¹¹Be in the p3/2–p1/2 shell model with a surface delta force

¹¹Be is modelled as two protons and five neutrons outside an inert ⁴He core, in the finite basis of the orbits 0p3/2 and 0p1/2 at ε = 0 and 3 MeV. They interact only through the surface delta force −4πA δ(Ω₁₂), with all radial integrals set to 1 and A = 1.5 MeV for pairs of isospin 0 and 1.2 MeV for isospin 1. Bound the ground-state energy E, the lowest of 21 levels.

After allowing for any numerical error, bounds are rounded outwards (lower ones down, upper ones up). Gaps come from the printed numbers, and each set of other percentages is rounded to sum to 100%, counting any unlisted rest.

Diagonal elements of the interaction V, in MeV:
p3/2–p3/2, J = 0…3: −2.40, −1.80, −0.48, −1.80
p3/2–p1/2, J = 1, 2: −3.00, −1.80 (T = 0) and 0, −0.96 (T = 1)
p1/2–p1/2, J = 0, 1: −1.20, −1.50
Between J = 0 pairs in p3/2, p1/2, V ≈ [−2.40, −1.70; −1.70, −1.20].

Average over all determinants of protons (p3/2)², neutrons (p3/2)⁴ (p1/2)¹. Pair counts times means of the unrounded V, isospin 0 then 1, are 5·(−1.800) + 10·(−0.800) for p3/2–p3/2 and 1·(−2.250) + 5·(−0.600) for p3/2–p1/2. With Σε = 3, this centroid, which E can't exceed, is about −19.25.

H is the sum over 21 pairs of V + (ε₁ + ε₂)/6, whose lowest eigenvalues, with their (J, T), are at least −4.184 (1, 0), −3.323 (0, 1), −1.801 (3, 0) and −1.301 (2, 0). So E ≥ 21·(−4.184) ≥ −87.87. By Sasaki's bound one pair state holds at most (7 − 1)/2 = 3 pairs, so filling the multiplets gives E ≥ 9·(−4.184) + 9·(−3.323) + 3·(−1.801) ≥ −72.97.

Minimizing ⟨H⟩ over two-body density matrices that obey necessary conditions gives a lower bound. Coupled to good angular momentum, the matrix has 15 entries, with ⟨T²⟩ ≥ 15/4. D, Q and G require ⟨O†O⟩ ≥ 0 for O = aa, a†a† and a†a, and T1 and T2 require ⟨O†O + OO†⟩ ≥ 0 for a†a†a† and a†a†a, in blocks labelled by the rank and isospin of O. Where a row's optimum clearly violates a block not yet imposed, one is named. The last row gives up isospin averaging, to fix exactly Z = 2 valence protons.
conditions | blocks, largest size | E ≥ | gap | violated eigenvalue | time
D | 6, 3 | −74.935 | 1958% | G(1, 0): −3.0 | 20 ms
DQ | 12, 3 | −44.213 | 823% | G(1, 0): −1.3 | 20 ms
DG | 14, 4 | −26.719 | 176% | Q(1, 0): −0.17 | 30 ms
DQG | 20, 4 | −24.580 | 97% | T1(1/2, 1/2): −0.11 | 30 ms
+T1 | 27, 5 | −24.017 | 76% | T2(3/2, 1/2): −0.032 | 50 ms
+T2 | 36, 17 | −23.962 | 74% | – | 80 ms
+sharp Z | 40, 33 | −22.031 | 2.8% | – | 0.2 s
From above, Hartree–Fock (80 ms) gives −20.314 and diagonalization (21 states, 10 ms) gives −21.956. So −22.031 ≤ E ≤ −21.956 MeV, with the lower bound from the +sharp Z row, whose own certificate isn't printed. Gaps to that upper bound are shares of 2.706 MeV, the trial state's gain below the centroid.

In the trial state, the DQG certificate's squares make up its gap of 2.624 MeV (G 53%, Q 43%, D 4%). Of its 8 G blocks, these matter most. Listed, from unrounded values, are the lowest eigenvalue at the DQ optimum, the MeV lost if the block is dropped, its squares' value in the trial state, and the main transitions in its leading square.
block | eigenvalue | loss | value | transitions
(1, 0) | −1.29 | 8.2 | 1.29 | 63% p1/2→p3/2, 23% p3/2→p3/2, 10% p3/2→p1/2
(2, 0) | −0.73 | 0.35 | 0.12 | 73% p1/2→p3/2, 26% p3/2→p1/2

The orbits' occupations (uncertified), and the number of pairs in the fullest J = 0 isotriplet, with I the total spin:
optimum | p3/2 | p1/2 | pairs | ⟨I²⟩
DQ | 5.01 | 1.99 | 7.95 | −33.1
DQG | 5.47 | 1.53 | 2.13 | 0.0
+T1 | 5.68 | 1.32 | 2.23 | 0.01
+T2 | 5.75 | 1.25 | 2.29 | 0.03
Hartree–Fock | 5.83 | 1.17 | 1.88 | 4.2
diagonalization | 5.79 | 1.21 | 2.30 | 0.8
The +T2 optimum is still no state, as an odd number of nucleons has ⟨I²⟩ ≥ 3/4.

With ⟨H⟩ ≤ −21.95 added, the last rung proves that the lowest state has, on average, 5.58 to 5.86 nucleons in p3/2 and 1.14 to 1.42 in p1/2. So p3/2 holds at least 0.14 fewer than the 6 of simple filling.